Bounds on an excitation energy: 5 electrons in 6 orbitals of the radical C[C]=BCC with its C2–B bond stretched to 2.70 Å

The radical C₄H₈B (SMILES C[C]=BCC, with its heavy atoms numbered from the left), with its C2–B bond stretched from 1.35 to 2.70 Å. We keep 5 electrons in 6 atom-centred combinations of ROHF/6-31G* orbitals of the doublet, and freeze the other 32. They are 1 = sp(C2→B), 2 = sp(B→C2), 3 = p(C2), 4 = p(B), 5 = p′(C2), 6 = p′(B).
H = Σ h_pq E_pq + ½ Σ (pq|rs) (E_pq E_rs − δ_qr E_ps), where E_pq = a†_p↑ a_q↑ + a†_p↓ a_q↓. It is defined by these rounded integrals, in millihartree, with h_pq = h_qp and (pq|rs) = (qp|rs) = (rs|pq). Any others are small, and are set to zero.
h11 = −1960, h22 = −1515, h33 = −1710, h44 = −1210, h55 = −1710, h66 = −1203, h12 = −96, h14 = −1, h15 = −1, h23 = −1, h24 = −1, h34 = −11, h56 = −13
(11|11) = 673, (11|22) = 298, (11|33) = 520, (11|44) = 229, (11|55) = 524, (11|66) = 225, (22|22) = 524, (22|33) = 243, (22|44) = 427, (22|55) = 239, (22|66) = 438, (33|33) = 539, (33|44) = 194, (33|55) = 489, (33|66) = 187, (44|44) = 452, (44|55) = 187, (44|66) = 419, (55|55) = 548, (55|66) = 184, (66|66) = 482
(12|12) = 7, (13|13) = 44, (15|15) = 44, (23|23) = 2, (24|24) = 65, (25|25) = 2, (26|26) = 66, (34|34) = 2, (35|35) = 27, (46|46) = 24
(11|12) = −24, (11|34) = −10, (11|56) = −2, (22|12) = −10, (22|34) = −9, (22|56) = −2, (33|12) = −17, (33|34) = −10, (33|56) = −3, (44|12) = −9, (44|34) = −12, (44|56) = −5, (55|12) = −18, (55|34) = −9, (55|56) = −4, (66|12) = −9, (66|34) = −12, (66|56) = −6
(12|34) = 3, (13|23) = 2, (13|24) = 7, (14|24) = 2, (15|25) = 2, (15|26) = 6, (16|26) = 2, (25|26) = 2

How far is the second doublet level above the first, and what is that state made of? Answer with proved bounds. The answer is for this Hamiltonian, not the real molecule. The exact low levels and their states were computed first, by diagonalization. No proof relies on them, but they were used to pose the problem, and help to choose where to start, which bounds to try or keep and when to stop. A ket such as |udu0ud⟩ is the normalized, spin-adapted configuration with those occupations n1, n2, …, where u and d are single electrons that raise and lower the running spin by ½ (Condon–Shortley phases, creators in orbital order). Numbers are shown rounded, so 0.00 need not be exactly zero, and bounds are rounded outwards. Any number whose inputs aren't all shown comes from unrounded values, and a list of the lowest or largest may stop within a tie.

Setting up
E₁ ≤ E₂ ≤ … are the levels of H on the 210 doublet configurations of 5 electrons.
Measure energies from ⟨ududu0|H|ududu0⟩ = −4838. The mean field of |ududu0⟩, F_pq = h_pq + Σ_r n_r [(pq|rr) − ½(pr|rq)], has F11 = −100, F22 = −84, F33 = −32, F44 = 19.5, F55 = −33.5, F66 = 205, F12 = −160, F34 = −50 and F56 = −28, with the rest at most 1 in size.
The lowest diagonal energies:
  ⟨udu0ud|H|udu0ud⟩ = F66 − F44 + ½(44|44) − (44|66) − 1.5(34|34) − ½(35|35) + ½(46|46) = 205 − 19.5 + ½·452 − 419 − 1.5·2 − ½·27 + ½·24 = −12 (p(B) → p′(B))
  ⟨2u0ud0|H|2u0ud0⟩ = F11 − F33 + ½(11|11) + ½(33|33) − (11|33) − 1.5(12|12) + ½(13|13) − ½(24|24) + (25|25) − 1.5(34|34) = −100 + 32 + ½·673 + ½·539 − 520 − 1.5·7 + ½·44 − ½·65 + 2 − 1.5·2 = −4 (p(C2) → sp(C2→B))
  |ududu0⟩ at 0, |uduud0⟩ at 23

A lower bound on E₃
The bootstrap with a penalty was tried first, without success. Bounds on E₃, E₄, E₅ and E₆ were sought with four model spaces from a greedy search, and the one below was picked for a wide gap, favouring fewer states to follow. Gershgorin's theorem, with positive weights w, comes from a square (w_g c_f ± w_f c_g)² in the amplitudes of each two coupled configurations. Outside a chosen model space, it puts H above the diagonal matrix G_f = H_ff − R_f/w_f, with R_f = Σ |H_fg| w_g over the others outside. If the model space has m configurations, then by min-max level m + 1 is at least the lowest row G_f.
Take |ududu0⟩ and |udu0ud⟩ as the model space. Equal weights give:
  |2u0ud0⟩: −4 − (160 to |u20ud0⟩ + 49 to |2uu0d0⟩ + 44 to |0u2ud0⟩ + 47 to 13 others) = −304
  |uduud0⟩: 23 − (236 to |20uud0⟩ + 216.4 to |02uud0⟩ + 70.2 to |uuudd0⟩ + 74 to 19 others) = −574
  |udu0du⟩: 42 − (236 to |20u0du⟩ + 216.4 to |02u0du⟩ + 51 to |ud0udu⟩ + 149.2 to 22 others) = −611
  |ud0u20⟩: 63.5 − (237.59 to |200u20⟩ + 217.79 to |020u20⟩ + 56.29 to |uu0d20⟩ + 162.87 to 22 others) = −611.04
The other 204 rows are at least −596. So E₃ ≥ −612. No weights can lift every row above a configuration's second-order energy, the lowest root of t = H_ff − Σ H_fg²/(H_gg − t), since each neighbour g needs w_g ≥ |H_fg| w_f/(H_gg − t). The lowest root, for |uduud0⟩, is t = 23 − 236²/(300.5 − t) − 216²/(332.5 − t) − 70²/(77 − t) − … = −198. The true limit for weights is −218 (computed), the lowest level outside the model space if every coupling is made negative. To reach a target t, start at w = 1 and keep raising each weight to the first whole number above R_f/(H_ff − t).
Take the target t = −225, which bisection finds to be the highest multiple of 5 that weights of up to 99 reach. 36 rows fall short, the worst needing 597/248 = 2.4 for |uduud0⟩, 653/267 = 2.4 for |udu0du⟩ and 675/288.5 = 2.3 for |ud0u20⟩. The weights settle at 52 for |ud0u20⟩; 51 for |udu0du⟩; 33 for |ud2u00⟩; 26 for |20u0du⟩; 25 for |02u020⟩ and |200u20⟩; 2 to 24 for 145 more; 1 elsewhere. For example:
  |udu0du⟩: 42 − (236·26 to |20u0du⟩ + 216·21 to |02u0du⟩ + 2748 to 23 others)/51 = −221
  |ud0u20⟩: 63.5 − (238·25 to |200u20⟩ + 218·24 to |020u20⟩ + 3826 to 23 others)/52 = −225
So E₃ ≥ −225.

Trial states for E₁ and E₂
The eigenvalues θ₁ ≤ θ₂ ≤ … of H in a trial space of selected configurations (Ritz values) bound the levels from above. Their unit vectors φ_k, with the largest coefficient positive, have residuals r_k = (H − θ_k)φ_k outside that space. Select |ududu0⟩ and |udu0ud⟩, and follow two states. Their matrix's lower triangle:
  |ududu0⟩: 0
  |udu0ud⟩: 0, −12
Then θ = (−12.0, 0.0) and |r|² = (120000, 124000). Here φ₁ = 1.00|udu0ud⟩; φ₂ = 1.00|ududu0⟩. Lehmann's bound is Temple's for m states at once. If level m + 1 is at least β > θ_m, then levels 1 to m are at least the eigenvalues, in order, of the matrix L_kl = θ_k δ_kl − r_k·r_l/√((β − θ_k)(β − θ_l)). With β = −225, which isn't above θ₂, there's no bound yet.
Large residuals:
  |20udu0⟩: H_ff = 277.5, r₁ = 0, r₂ = −236
  |20u0ud⟩: H_ff = 251, r₁ = −236, r₂ = 0
  |uuddu0⟩: H_ff = 93, r₁ = 0, r₂ = 93
  |uud0ud⟩: H_ff = 67, r₁ = 87, r₂ = 0
  |02udu0⟩: H_ff = 309.5, r₁ = 0, r₂ = −216
  |02u0ud⟩: H_ff = 312, r₁ = −216, r₂ = 0
Add all but |uuddu0⟩ and |uud0ud⟩, the best four of these for θ₂. Then θ = (−216.88, −204.1) and |r|² = (14300, 18300).
The largest |r| are 78 on |uuddu0⟩, 73 on |uud0ud⟩ and 59 on |ud02u0⟩. Totals above each cut:
  above 50: five configurations, gain 26, 32, share 56%, 70%
  above 30: seven configurations, gain 29, 35, share 68%, 75%
  above 20: 17 configurations, gain 37, 41, share 92%, 91%
  above 10: 26 configurations, gain 39, 45, share 99.5%, 98%
Here the gains are second-order estimates, and the shares are parts of |r|², for each state in turn. Add all above 20, and then any whose new residuals are above it, which takes the trial space from six to 34 configurations. Then θ = (−271.1, −259.5) and |r|² = (1820, 1030). With β = −225, L11 = −271.077 − 1816.47/46.077 = −310.499, L22 = −259.48 − 1035/34.5 = −289.5 and L12 = −0.0811/√(46.077·34.5) = −0.0020. Its eigenvalues give E₁ ≥ −310.5 and E₂ ≥ −289.5. From here, aim for a window of at most 1 on E₂ − E₁.
The largest |r| are 18 on |02ud0u⟩, 18 on |uu20d0⟩ and 16 on |uu02d0⟩. This step's goal is to bring the window on E₁ below 0.46. Of the cuts on |r| that were tried (10, 5, 3 and 2), take the highest that meets the goal. Add all above 3, and then any whose new residuals are above it, which takes the trial space from 34 to 78 configurations. Then θ = (−274.96, −262.97) and |r|² = (21.9, 35.8). With β = −225, L11 = −274.9609 − 21.86/49.96 = −275.3985, L22 = −262.972 − 35.8/38.0 = −263.914 and L12 = −0.1462/√(49.96·38.0) = −0.0034. Its eigenvalues give E₁ ≥ −275.40 and E₂ ≥ −263.92.
The largest |r| are 2.7 on |ud2u00⟩, 2.6 on |22000u⟩ and 2.2 on |00u202⟩. This step's goal is to bring the window on E₂ below 0.52. Of the cuts on |r| that were tried (2 and 1), take the highest that meets the goal. Add all above 2, and then any whose new residuals are above it, which takes the trial space from 78 to 87 configurations. Then θ = (−275.021, −263.066) and |r|² = (8.73, 16.2). With β = −225, L11 = −275.0209 − 8.73/50.0 = −275.1955, L22 = −263.066 − 16.2/38.1 = −263.491 and L12 = −0.148/√(50.0·38.1) = −0.0034. Its eigenvalues give E₁ ≥ −275.196 and E₂ ≥ −263.50.

Result
E₂ lies in [−263.5, −263.066] and E₁ lies in [−275.196, −275.02]. So the excitation energy, E₂ − E₁, is between −263.5 + 275.02 = 11.52 and −263.066 + 275.196 = 12.13, or in [0.313, 0.331] eV. Diagonalization gives E₂ − E₁ = 11.93 (computed).

The state of E₂
Here φ₁ = 0.71|ududu0⟩ + 0.33|20udu0⟩ + 0.29|02udu0⟩ − 0.29|uduud0⟩ + …; φ₂ = 0.78|udu0ud⟩ + 0.37|20u0ud⟩ + 0.30|02u0ud⟩ − 0.20|uud0ud⟩ + …. As E₁ ≤ −275.02 and E₃ ≥ −225, every other level is at least 11.9 from θ₂. The part of φ₂ on those levels is then at most |r| over that distance, so φ₂ is within arcsin(4.02/11.95) = 0.35 radians of the true state. Angles obey the triangle inequality, so in the true state these configurations have the weights:
  |udu0ud⟩: cos²(arccos 0.775 ± 0.35), in [0.26, 0.90]
  |20u0ud⟩: cos²(arccos 0.369 ± 0.35), in [0.00, 0.45]
  |02u0ud⟩: cos²(arccos 0.302 ± 0.35), in [0.00, 0.38]

A second case: 5 electrons in 6 orbitals of the radical C[C]=BCC with its C2–B bond stretched to 3.30 Å

The radical C₄H₈B (SMILES C[C]=BCC, with its heavy atoms numbered from the left), with its C2–B bond stretched from 1.35 to 3.30 Å. Bond lengths in Å: C1–C2 1.45. We keep 5 electrons in 6 localized ROHF/6-31G* orbitals of the doublet, and freeze the other 32. Filled in the mean field: 1 = σ(C1–C2), 2 = π(C2–B). Half filled: 3 = p(C2). Empty: 4 = π*(C2–B), 5 = p(B), 6 = σ*(C1–C2).
Now H has these integrals:
h11 = −2554, h22 = −1501, h33 = −1949, h44 = −1264, h55 = −808, h66 = −1424, h12 = 2, h14 = −1, h16 = 227, h24 = −526, h26 = 1, h35 = 40
(11|11) = 611, (11|22) = 357, (11|33) = 510, (11|44) = 295, (11|55) = 142, (11|66) = 570, (22|22) = 328, (22|33) = 352, (22|44) = 318, (22|55) = 248, (22|66) = 316, (33|33) = 552, (33|44) = 297, (33|55) = 154, (33|66) = 445, (44|44) = 348, (44|55) = 325, (44|66) = 267, (55|55) = 482, (55|66) = 139, (66|66) = 608
(12|12) = 49, (13|13) = 80, (14|14) = 31, (16|16) = 111, (23|23) = 16, (24|24) = 156, (25|25) = 9, (26|26) = 17, (34|34) = 11, (36|36) = 32, (45|45) = 15, (46|46) = 16
(11|16) = −56, (11|24) = 173, (11|35) = −16, (22|16) = −58, (22|24) = 60, (22|35) = −6, (33|16) = −101, (33|24) = 164, (33|35) = −17, (44|16) = −47, (44|24) = −9, (55|16) = −6, (55|24) = −123, (55|35) = 10, (66|16) = 10, (66|24) = 142, (66|35) = −14
(12|14) = 38, (12|26) = −23, (12|46) = −25, (13|36) = −45, (14|26) = −20, (14|46) = −19, (16|24) = −48, (16|35) = 5, (23|34) = 13, (24|35) = −11, (25|45) = −11, (26|46) = 14

How far is the second doublet level of one symmetry above the first, and what is that state made of? Answer with proved bounds. Again the exact levels and states were used to pose the problem, and help to choose the symmetry, where to start, which bounds to try or keep and when to stop.

Setting up
Every term of H conserves the parity of n3 + n5. E₁ ≤ E₂ ≤ … are the levels of H on the 102 doublet configurations of 5 electrons with n3 + n5 odd.
Measure energies from ⟨22u000|H|22u000⟩ = 2h11 + 2h22 + h33 + (11|11) + (22|22) + 4(11|22) + 2(11|33) + 2(22|33) − 2(12|12) − (13|13) − (23|23) = −2·2554 − 2·1501 − 1949 + 611 + 328 + 4·357 + 2·510 + 2·352 − 2·49 − 80 − 16 = −6162. The mean field of |22u000⟩ has F11 = −808, F22 = −164, F33 = −45, F44 = 66.5, F55 = 117, F66 = 649 and F35 = −12.5, with the rest at most 2 in size.
The lowest diagonal energies:
  ⟨2020u0|H|2020u0⟩ = F33 + F55 − 2F22 + (22|22) + ½(33|33) − 2(22|33) − 2(22|55) + (33|55) + (23|23) + (25|25) = −45 + 117 + 2·164 + 328 + ½·552 − 2·352 − 2·248 + 154 + 16 + 9 = −17 (π² → p(C2) p(B))
  |22u000⟩ at 0
  ⟨2udu00|H|2udu00⟩ = F44 − F22 − (22|44) + 1.5(23|23) + ½(24|24) = 66.5 + 164 − 318 + 1.5·16 + ½·156 = 14.5 (π → π*)
  |2uud00⟩ at 149.5, |20u200⟩ at 177

A lower bound on E₅
Bounds on E₃, E₄, E₅ and E₆ were sought with six model spaces from a greedy search, and the one below was picked for a wide gap, favouring fewer states to follow. Another on E₅ reached β = 59 (computed), but the simpler proof is kept.
Take |22u000⟩, |2u0du0⟩, |2udu00⟩ and |2020u0⟩ as the model space. Equal weights give:
  |2uud00⟩: 149.5 − (111 to |0uud02⟩ + 93 to |20u200⟩ + 62 to |u0u20d⟩ + 344.4 to 24 others) = −461
  |20u200⟩: 177 − (111 to |00u202⟩ + 93 to |2uud00⟩ + 68 to |uuud0d⟩ + 235 to 13 others) = −330
  |2200u0⟩: 284 − (156 to |2002u0⟩ + 111 to |0200u2⟩ + 88 to |u200ud⟩ + 378 to 15 others) = −449
The other 95 rows are at least −208. So E₅ ≥ −461. The lowest root, for |2uud00⟩, is t = 149.5 − 93²/(177 − t) − 111²/(2233.5 − t) − 62²/(1231.5 − t) − … = 57. The true limit for weights is 29 (computed).
Take the target t = 15, which bisection finds to be the highest multiple of 5 that weights of up to 40 reach. 12 rows fall short, the worst needing 610/134.5 = 4.5 for |2uud00⟩, 507/162 = 3.1 for |20u200⟩ and 733/269 = 2.7 for |2200u0⟩. The weights settle at 37 for |2uud00⟩; 31 for |20u200⟩; 12 for |2200u0⟩; 6 for |2002u0⟩; 5 for |2u0ud0⟩, |uuud0d⟩ and |u0u20d⟩; 2 to 4 for 40 more; 1 elsewhere. For example:
  |2uud00⟩: 149.5 − (93·31 to |20u200⟩ + 111·3 to |0uud02⟩ + 1680 to 25 others)/37 = 17
  |20u200⟩: 177 − (93·37 to |2uud00⟩ + 68·5 to |uuud0d⟩ + 1173 to 14 others)/31 = 17
So E₅ ≥ 15.

Trial states for E₁ and E₂
Select |22u000⟩, |2u0du0⟩, |2udu00⟩ and |2020u0⟩, and follow four states. Their matrix's lower triangle:
  |22u000⟩: 0
  |2u0du0⟩: −15.6, 635
  |2udu00⟩: 14.14, −1, 14.5
  |2020u0⟩: 0, 18, 0, −17
Then θ = (−17.5, −8.88, 23.0, 635.9) and |r|² = (21000, 41600, 41800, 435000). Here φ₁ = 1.00|2020u0⟩ − 0.04|22u000⟩ − 0.03|2u0du0⟩ + 0.02|2udu00⟩; φ₂ = 0.86|22u000⟩ − 0.52|2udu00⟩ + 0.04|2020u0⟩ + 0.02|2u0du0⟩; φ₃ = 0.86|2udu00⟩ + 0.52|22u000⟩ + 0.01|2u0du0⟩ + 0.01|2020u0⟩; φ₄ = 1.00|2u0du0⟩ + 0.03|2020u0⟩ − 0.02|22u000⟩ + …. With β = 15, which isn't above θ₄, there's no bound yet.
Large residuals:
  |2200u0⟩: H_ff = 284, r₁ = 28, r₂ = −14, r₃ = −0.88, r₄ = −0.999·390 + 0.028·16 + 0.024·4 − 0.0022·7.8 = −389
  |2uud00⟩: H_ff = 149.5, r₁ = 2.4, r₂ = −71, r₃ = 0.856·126 − 0.52·7.3 − 0.014·1.7 = 104, r₄ = −1.8
  |20u200⟩: H_ff = 177, r₁ = −5.0, r₂ = 0.855·156 − 0.52·35 − 0.019·16 = 115, r₃ = 111, r₄ = −19
  |2002u0⟩: H_ff = 714, r₁ = 25, r₂ = −13, r₃ = −0.25, r₄ = −0.9993·487.2 + 0.028·11 − 0.0022·7.8 = −487
  |02u200⟩: H_ff = 1590, r₁ = −0.77, r₂ = 13, r₃ = 0.86·27 + 0.52·31 = 39, r₄ = −0.82
  |02u002⟩: H_ff = 2075, r₁ = −4.3, r₂ = 0.86·111 = 95, r₃ = 57, r₄ = −2.7
  |0udu02⟩: H_ff = 2098.5, r₁ = 1.8, r₂ = −57, r₃ = 0.86·111 = 95, r₄ = −0.24
  |0020u2⟩: H_ff = 2070, r₁ = 0.999·111 = 111, r₂ = 4.7, r₃ = 0.73, r₄ = 3.1
Add all but |02u200⟩ and |02u002⟩, the best six of these for the windows on E₁ and E₂. Then θ = (−109.7, −54.3, −43.1, 10.6) and |r|² = (20000, 5110, 5330, 21900). With β = 15, L11 = −109.7 − 20000/125 = −270, L22 = −54.25 − 5115/69.25 = −128.1, L33 = −43.1 − 5330/58.1 = −135, L44 = 10.611 − 21871/4.389 = −4972.5, L12 = −2310/√(125·69.25) = −25, L24 = −1420/√(69.25·4.389) = −81 and L34 = 4820/√(58.1·4.389) = 300. The other entries are no larger than the last three. Its eigenvalues give E₁ ≥ −5000, E₂ ≥ −275, E₃ ≥ −124 and E₄ ≥ −116. From here, aim for a window of at most 2 on E₂ − E₁.
Large residuals:
  |2000u2⟩: H_ff = 1237, r₁ = 0.90, r₂ = 0.56, r₃ = 4.0, r₄ = 40
  |0220u0⟩: H_ff = 1505, r₁ = 1.5, r₂ = 1.3, r₃ = 3.9, r₄ = 74
  |02u002⟩: H_ff = 2075, r₁ = 84, r₂ = 39, r₃ = 4.6, r₄ = 2.2
  |0200u2⟩: H_ff = 2435, r₁ = 3.0, r₂ = 6.6, r₃ = −48, r₄ = 62
  |0u2du0⟩: H_ff = 1857, r₁ = 1.7, r₂ = 0.80, r₃ = 10, r₄ = 72
  |0uud02⟩: H_ff = 2233.5, r₁ = 40, r₂ = −49, r₃ = −0.07, r₄ = −7.0
  |0u0du2⟩: H_ff = 2795, r₁ = 3.2, r₂ = 6.9, r₃ = −44, r₄ = 55
  |0022u0⟩: H_ff = 1937, r₁ = 0.79, r₂ = −0.08, r₃ = 9.5, r₄ = 36
  |0002u2⟩: H_ff = 2883, r₁ = 1.8, r₂ = 2.8, r₃ = −20, r₄ = 23
This step's goal is to bring the window on E₁ below 0.92. Steps of up to six configurations were tried, but the best of each size falls short of that, so settle for a smaller one. Add |0220u0⟩, |0200u2⟩, |0u2du0⟩, |0u0du2⟩ and |0022u0⟩, the best five of these for the windows on E₁ and E₂. Then θ = (−109.7, −54.3, −45.2, −2.1) and |r|² = (20000, 5020, 1250, 3120). With β = 15, L11 = −109.7 − 20000/125 = −270, L22 = −54.3 − 5020/69.3 = −127, L33 = −45.2 − 1250/60.2 = −66, L44 = −2.12 − 3119/17.12 = −184.3, L12 = −2230/√(125·69.3) = −24, L24 = −500/√(69.3·17.12) = −14.5 and L34 = 1016/√(60.2·17.12) = 31.6. The other entries are no larger than the last three. Its eigenvalues give E₁ ≥ −276, E₂ ≥ −194, E₃ ≥ −121 and E₄ ≥ −57. Choosing by |r₄| gives θ = (−109.7, −54.3, −45.2, −1.9), |r|² = (20000, 5020, 1330, 4190), E₁ ≥ −278, E₂ ≥ −252.
The largest |r| are 84 on |02u002⟩, 54 on |uduu0d⟩ and 52 on |00u202⟩. Totals above each cut:
  above 50: four configurations, gain 9.0, 1.0, 0.057, 0.027, share 76%, 44%, 10%, 2%
  above 30: eight configurations, gain 12, 2.1, 0.084, 1.2, share 96%, 92%, 13%, 48%
  above 10: 14 configurations, gain 12, 2.2, 0.46, 1.8, share 99.1%, 96%, 87%, 92%
  above 5: 20 configurations, gain 12, 2.3, 0.52, 2.0, share 99.9%, 99%, 94%, 96%
This step's goal is to bring the window on E₁ below 0.92. Of the cuts on |r| that were tried (50, 30, 20 and 10), take the highest that meets the goal. Add all above 10, and then any whose new residuals are above it, which takes the trial space from 15 to 31 configurations. Then θ = (−123.90, −56.64, −45.75, −3.99) and |r|² = (106, 117, 124, 209). With β = 15, L11 = −123.90 − 106/139 = −124.66, L22 = −56.643 − 117/71.6 = −58.277, L33 = −45.7525 − 123.76/60.75 = −47.7897, L44 = −3.99 − 209/19.0 = −15.0, L13 = 12.2/√(139·60.75) = 0.13, L14 = −19.1/√(139·19.0) = −0.37 and L34 = 28.5/√(60.75·19.0) = 0.839. The other entries are no larger than the last three. Its eigenvalues give E₁ ≥ −124.67, E₂ ≥ −58.28, E₃ ≥ −47.81 and E₄ ≥ −15.0.
The largest |r| are 8.4 on |02u200⟩, 6.7 on |uudd0u⟩ and 6.3 on |u020ud⟩. This step's goal is to bring the window on E₂ below 1.1. Of the cuts on |r| that were tried (5 and 3), take the highest that meets the goal. Add all above 5, which takes the trial space from 31 to 36 configurations. Then θ = (−123.950, −56.696, −45.787, −4.069) and |r|² = (22.7, 49.0, 74.5, 94.6). With β = 15, L11 = −123.950 − 22.7/139 = −124.113, L22 = −56.69575 − 49.0403/71.696 = −57.3798, L33 = −45.787 − 74.5/60.8 = −47.01, L44 = −4.069 − 94.6/19.07 = −9.03, L12 = 10.6/√(139·71.696) = 0.11, L14 = −11.0/√(139·19.07) = −0.21 and L34 = 13.5/√(60.8·19.07) = 0.40. The other entries are no larger than the last three. Its eigenvalues give E₁ ≥ −124.114, E₂ ≥ −57.38, E₃ ≥ −47.02 and E₄ ≥ −9.1.

Result
E₂ lies in [−57.38, −56.695] and E₁ lies in [−124.114, −123.95]. So the excitation energy, E₂ − E₁, is between −57.38 + 123.95 = 66.57 and −56.695 + 124.114 = 67.419, or in [1.811, 1.835] eV. Diagonalization gives E₂ − E₁ = 67.24 (computed).

The state of E₂
Here φ₁ = 0.75|22u000⟩ − 0.48|20u200⟩ + 0.34|2uud00⟩ − 0.30|2udu00⟩ + …; φ₂ = 0.80|2udu00⟩ − 0.40|2uud00⟩ + 0.37|22u000⟩ − 0.20|20u200⟩ + …; φ₃ = 0.76|2020u0⟩ − 0.45|2200u0⟩ − 0.41|2u0du0⟩ − 0.18|2002u0⟩ + …; φ₄ = 0.64|2020u0⟩ + 0.54|2200u0⟩ + 0.48|2u0du0⟩ + 0.20|2002u0⟩ + …. As E₁ ≤ −123.95 and E₃ ≥ −48, every other level is at least 8.69 from θ₂. The part of φ₂ on those levels is then at most |r| over that distance, so φ₂ is within arcsin(7.00/8.696) = 0.94 radians of the true state. Angles obey the triangle inequality, so in the true state these configurations have the weights:
  |2udu00⟩: cos²(arccos 0.801 ± 0.94), in [0.00, 1.00]
  |2uud00⟩: cos²(arccos 0.404 ± 0.94), in [0.00, 0.96]
  |22u000⟩: cos²(arccos 0.365 ± 0.94), in [0.00, 0.94]